Two strictly correlated electrons in a dot of 11 squares

In the continuous plane, the density ρ is constant on unit squares, listed with their lowest corners: A (1,0) 0.2, B (2,0) 0.1, C (3,0) 0.1, D (0,1) 0.4, E (1,1) 0.4, F (2,1) 0.2, G (1,2) 0.2, H (2,2) 0.1, J (3,2) 0.1, K (2,3) 0.1, L (3,3) 0.1. Pairs at distance d repel with w = 1/d. V is the least mean repulsion of any plan, a joint distribution of the 2 positions with density ρ.

Bounds on V are rounded outwards (lower ones down, upper ones up). Gaps come from the printed numbers.

With ∫rρ = (3.7, 3.4) and ∫r²ρ ≈ 16.33, the mean d² of a pair is at most about 2(16.33 − 25.25/2) = 7.41, which would need a fixed centre of mass. As w is falling and convex in d², V ≥ 0.367.

A plan on cell centres becomes a continuous one, with the same distances, when all particles slide together across their cells. This one gives V ≤ 0.459:
probability | cells | d² | repulsion, rounded
0.2 | AG | 4 | 0.500
0.1 | BD | 5 | 0.447
0.1 | CE | 5 | 0.447
0.2 | DF | 4 | 0.500
0.1 | DH | 5 | 0.447
0.1 | EJ | 5 | 0.447
0.1 | EK | 5 | 0.447
0.1 | EL | 8 | 0.354

For a lower bound, take any plan and round each coordinate up or down at random, independently and without bias, to a mesh of spacing h. That adds a variance of h²/6 on average, so if w″ ≤ κ the repulsion rises by at most κh²/6 for each pair and axis, or κh²/3 in all. Lowering 1/d to (3c² − d²)/(2c³) for d < c makes κ = 2/c³. Whatever the plan, each cell's weight goes equally to its corners, giving node occupations m. So for any potential u on the nodes, the rounded plan costs at least the mesh bound, Σmu + min(repulsion − Σu), minimized over all their configurations. For h = 1 and c = 2.5, with an optimal u rounded:
y = 0, x = 1, 2, 3, 4: m = 0.05, 0.075, 0.05, 0.025; u = 0.127, 0.145, 0.086, 0.01
y = 1, x = 0, 1, 2, 3, 4: m = 0.1, 0.25, 0.225, 0.1, 0.025; u = 0.14, 0.236, 0.268, 0.172, 0.049
y = 2, x = 0, 1, 2, 3, 4: m = 0.1, 0.25, 0.225, 0.1, 0.025; u = 0.145, 0.268, 0.3, 0.177, 0.066
y = 3, x = 1, 2, 3, 4: m = 0.05, 0.1, 0.1, 0.05; u = 0.172, 0.189, 0.118, 0.042
y = 4, x = 2, 3, 4: m = 0.025, 0.05, 0.025; u = 0.066, 0.042, 0
Rounded down, Σmu is 0.387 and the minimum is −0.0008, with particles at (2, 0) and (1, 3).

Finer meshes, with upper bounds from sliding plans across cells of side h (the best of which stands for V in gap/V), give
h | nodes | c | mesh bound | κh²/3, rounded up | V ≥ | V ≤ | gap/V | time
1 | 21 | 2.5 | 0.386 | 0.043 | 0.343 | 0.459 | 27% | 0.02 s
1/2 | 63 | 2.2 | 0.411 | 0.016 | 0.395 | 0.437 | 9.9% | 0.02 s
1/3 | 127 | 2.1 | 0.4168 | 0.0080 | 0.4088 | 0.4285 | 4.6% | 0.05 s
1/4 | 213 | 2.1 | 0.4178 | 0.0045 | 0.4133 | 0.4263 | 3.1% | 0.09 s
1/6 | 451 | 2 | 0.4208 | 0.0024 | 0.4184 | 0.4245 | 1.4% | 0.4 s
1/8 | 777 | 2 | 0.4211 | 0.0014 | 0.4197 | 0.4240 | 1.0% | 1 s

Averages over the finest plan (uncertified):
one electron in | its partner's position | distance
A, around (1.5, 0.5) | (1.8, 2.6) | 2.2
B, around (2.5, 0.5) | (1.1, 2.1) | 2.2
C, around (3.5, 0.5) | (1.3, 1.8) | 2.6
D, around (0.5, 1.5) | (2.6, 1.6) | 2.2
E, around (1.5, 1.5) | (2.8, 2.3) | 2.6
F, around (2.5, 1.5) | (0.4, 1.6) | 2.2
G, around (1.5, 2.5) | (1.8, 0.4) | 2.2
H, around (2.5, 2.5) | (0.9, 1.0) | 2.3
J, around (3.5, 2.5) | (1.0, 1.4) | 2.7
K, around (2.5, 3.5) | (1.6, 1.1) | 2.6
L, around (3.5, 3.5) | (1.5, 1.4) | 2.9